Cutting an 11-site piece of the triangular lattice into fragments: lower bounds in the Hubbard model

The sites, with one orbital each, lie on a triangular grid:

         1
   2   3
 4   5   6   7
           8   9  10
                11

The 16 nearest-neighbour bonds are 2–3, 4–5–…–11, 1–3, 2–4, 2–5, 3–5, 3–6, 6–8, 7–9 and 9–11. The Hamiltonian is H = −t Σ hᵢⱼ + U Σ nᵢ↑nᵢ↓, where hᵢⱼ = Σσ (c†ᵢσ cⱼσ + h.c.) hops along a bond. Here t = 1 and U = 8, so energies are in units of t.

We bound E₀, the lowest energy of this finite lattice model with 11 electrons, using interacting pieces of at most five sites.

Bounds are rounded outwards (lower ones down, upper ones up, after a tiny safety margin that can shift even round values), unless marked “about”. Gaps and percentages come from the printed numbers.

From above, the best determinant found gives −2.958 and a Lanczos vector of spin 1/2 over 213,444 determinants gives E₀ ≤ −3.950, with a hopping energy of −7.40. For a lower bound, put xᵢ = nᵢ − 1 and qᵢ = xᵢ²/2. Since Σxᵢ = 0, the on-site terms equal 8Σqᵢ, and any multiple μΣxᵢ can be subtracted. If H is cut into pieces, E₀ is at least the sum of their lowest eigenvalues, each taken over all electron numbers N and spins S (Anderson's bound).

Start with the bonds. Each term is shared equally among those of the 16 pieces that contain it. Here μ = 0. Like pieces share a row.

piece | how many | N, S | energy ≥
−h₁₃ + 8q₁ + 2q₃ | 1 | 2, 0 | −0.70157
−h₂₃ + (8/3)q₂ + 2q₃ | 6 | 2, 0 | −1.14875
−h₂₄ + (8/3)q₂ + 4q₄ | 1 | 2, 0 | −0.93675
−h₃₅ + 2(q₃ + q₅) | 3 | 2, 0 | −1.23607
−h₄₅ + 4q₄ + 2q₅ | 3 | 2, 0 | −1.00001
−h₇₈ + (8/3)(q₇ + q₈) | 1 | 2, 0 | −1.07037
−h₁₀,₁₁ + 4(q₁₀ + q₁₁) | 1 | 2, 0 | −0.82843

So E₀ ≥ −0.70157 − 6×1.14875 − 0.93675 − 3×1.23607 − 3×1.00001 − 1.07037 − 0.82843 = −17.13786. The pieces' ground states disagree: ⟨q₃⟩ is 0.055 in {1, 3} but 0.138 in {3, 6} (the symmetry-averaged trial state has 0.053). Moving a little of a term to the piece where it contributes the higher energy raises the sum.

The next table tunes the shares, then adds a free-electron piece that spans the whole graph (its minimum is −Σ|one-electron levels|), and then lets overlapping pieces trade terms Sᵢ·Sⱼ, xᵢxⱼ and longer hops that cancel in the sum. Each entry has its own tuned μ. A piece that lies inside a larger one is dropped.

pieces | how many | sites in each | equal | tuned | free piece | trades | gap/hopping energy | seconds
bonds | 16 | 2 | −17.138 | −16.842 | −11.616 | −11.616 | 104% | 1.6
stars (a site and its neighbours) | 5 | 4–5 | −5.412 | −4.435 | −4.435 | −4.281 | 4.5% | 5.1
connected triples | 24 | 3 | −9.766 | −6.464 | −6.464 | −6.261 | 31% | 4.7
connected sets of four | 35 | 4 | −9.131 | −5.023 | −5.023 | −4.814 | 12% | 21

For the stars, the three steps remove 67%, 0% and 11% of the equal shares' gap. Without the free piece, the tuned bonds do worse than simply dropping U, which gives about −15.14.

Here is a whole certificate on the stars, with the shares from the column “tuned” rounded. Here μ = 0.09. A piece's slack is its mean in the trial state less its bound.

piece | copies | N, S | energy ≥ | slack
−h₁₃ − 0.48h₂₃ − 0.09(h₂₅ + h₅₆) − 0.43(h₃₅ + h₃₆) + 8q₁ + 0.56(q₂ + q₅) + 6.83q₃ + 0.15q₆ − 0.09x₁ − 0.14x₂ + 0.03x₃ − 0.05x₅ − 0.08x₆ | 1 | 5, 1/2 | −0.795 | 0.083
−0.52h₂₃ − (h₂₄ + h₄₅) − 0.91h₂₅ − 0.47h₃₅ − 0.19h₃₆ − 0.44h₅₆ + 7.44q₂ + 0.85q₃ + 8q₄ + 6.58q₅ + 0.38q₆ + 0.05x₂ − 0.09x₄ + 0.16x₅ + 0.06x₆ | 1 | 4, 0 | −1.177 | 0.114
−0.1h₃₅ − 0.38h₃₆ − 0.47h₅₆ − 0.48(h₆₇ + h₆₈) − 0.13h₇₈ + 0.32q₃ + 0.86q₅ + 7.75q₆ + 0.81(q₇ + q₈) − 0.12x₃ − 0.2x₅ − 0.1x₆ − 0.11(x₇ + x₈) | 1 | 6, 1 | −0.547 | 0.154
−0.52(h₆₇ + h₆₈) − 0.73h₇₈ − 0.64(h₇₉ + h₈₉) − 0.28q₆ + 6.82(q₇ + q₈) + 1.04q₉ + 0.03x₆ + 0.1(x₇ + x₈) − 0.22x₉ | 1 | 5, 1/2 | −0.940 | 0.085
−0.14h₇₈ − 0.36(h₇₉ + h₈₉) − (h₉,₁₀ + h₉,₁₁ + h₁₀,₁₁) + 0.37(q₇ + q₈) + 6.96q₉ + 8(q₁₀ + q₁₁) − 0.08(x₇ + x₈) + 0.13x₉ − 0.09(x₁₀ + x₁₁) | 1 | 5, 1/2 | −0.992 | 0.064

So E₀ ≥ −0.795 − 1.177 − 0.547 − 0.940 − 0.992 = −4.451. The slacks add up to 0.500, which is this certificate's gap up to rounding, and 31% of that lies in the piece on {3, 5, 6, 7, 8}. The best entry in the table of all the cuts gives −4.281 ≤ E₀ ≤ −3.950.